Hydrogen in a hard sphere with a magnetic field

In atomic units and without spin, H = ½(p + A)² − 1/r, with A = 0.45(−y, x, 0), in the continuum ball r < 4, with ψ = 0 at its wall. Enclose E, the lowest level with L_z = −2 and even parity in z. Levels are counted within that sector.

Bounds are rounded outwards (lower ones and floors down, upper ones up). Gaps come from the printed numbers.

Split off U = 0.10125(x² + y²), which is at least 0 in the ball. The rest, including 0.45L_z, separates, and local energies bound its first levels:
level | orbital | at least
1 | 3d | −0.2787
2 | 5g | 0.8299
3 | 4d | 1.1684
4 | 7i | 2.2156

Try f = r²(4 − r)Y(2, −2), where Y(ℓ, m) are normalized spherical harmonics with Condon–Shortley signs.
  (x² + y²)Y(2, −2) = r²[(6/7)Y(2, −2) − (2√3/21)Y(4, −2)], and ⟨r²⟩ = 448/55.
With ⟨½p²⟩ = 9/8 and ⟨1/r⟩ = 3/8, E ≤ 1.125 − 0.375 − 0.9 + 0.70691 ≤ 0.5570, and the variance is 0.9356. Temple's bound E ≥ ⟨H⟩ − variance/(ρ − ⟨H⟩) needs a floor ρ under level 2 but above ⟨H⟩, and 0.8299 is one.

To raise it, replace U by sU, so that every level rises with s. A floor ρ for one level then stays valid at larger s. There, each negative root of (H − ρ)v = μ(H − ρ)²v in a basis gives a floor ρ + 1/μ for one of the levels below (Lehmann). With 56 polynomials, and each s chosen beforehand from their Ritz values:
s | floor used | new floors, from level 1 | seconds, given the matrices
1 | 2.2156 for level 4 | 0.2443, 1.2858, 1.7021 | 0.002
With ρ = 1.2858 as the floor for level 2, the single function f gives E ≥ 0.55691 − 0.9356/0.7289 ≥ −0.8. Four orthogonal functions, each normalized, do better:
function | row of H | row of H² | coefficient
r²(4 − r)Y(2, −2) | 0.5569, 0.7534, −0.1448, 0 | 1.24572, 3.77859, −0.42450, −0.32274 | 20
r²(4 − r)(r − 14/5)Y(2, −2) | 0.7534, 2.2802, −0.0898, −0.1110 | 3.77859, 13.43325, −0.68114, −1.15043 | −5
r⁴(4 − r)Y(4, −2) | −0.1448, −0.0898, 1.8208, 1.2999 | −0.42450, −0.68114, 7.26410, 17.22197 | 3
r⁴(4 − r)(r − 22/7)Y(4, −2) | 0, −0.1110, 1.2999, 4.8462 | −0.32274, −1.15043, 17.22197, 58.59195 | −1
That mixture has ⟨H⟩ ≈ 126.727/435 ≈ 0.29133, ⟨H²⟩ ≈ 69.93778/435 ≈ 0.160777 and variance 0.07590, so 0.215 ≤ E ≤ 0.292.

Lehmann's lower bound is Temple's for the best mixture. Here it and Ritz's upper bound use polynomials in r, x, y and z that vanish at the wall, and Δ ≈ 1.04 is the distance to level 2.
degree | functions | Lehmann from 0.8299 | Lehmann from 1.2858 | Ritz | gap/Δ | seconds, given the matrices
3 | 1 | −2.9 | −0.8 | 0.6 | 1.3 | 0.003
4 | 2 | 0.13 | 0.210 | 0.274 | 0.062 | 0.003
5 | 4 | 0.231 | 0.2413 | 0.2492 | 0.0076 | 0.003
6 | 6 | 0.2383 | 0.2421 | 0.2450 | 0.0028 | 0.003
7 | 9 | 0.24390 | 0.24426 | 0.24439 | 1.3e-4 | 0.003
9 | 16 | 0.2443247 | 0.2443288 | 0.2443304 | 1.5e-6 | 0.003
11 | 25 | 0.244330038 | 0.244330056 | 0.244330071 | 1.4e-8 | 0.004

The best function has ⟨x² + y²⟩ ≈ 4.69 (f has 6.98), and its largest weights are 0.9900 on Y(2, −2), 0.0099 on Y(4, −2), 5.5e-5 on Y(6, −2) and 1.6e-7 on Y(8, −2) (uncertified).

Scaling the applied field:
factor | steps in s | level 2's floor before | after | lower | upper
0.1 | 0 | 1.6399 | 1.6399 | 0.537091 | 0.537093
0.3 | 0 | 1.4599 | 1.4599 | 0.402595 | 0.402596
0.7 | 1 | 1.0999 | 1.3338 | 0.260026 | 0.260027
1 | 1 | 0.8299 | 1.2858 | 0.244330 | 0.244331
1.3 | 1 | 0.5599 | 1.2862 | 0.282616 | 0.282618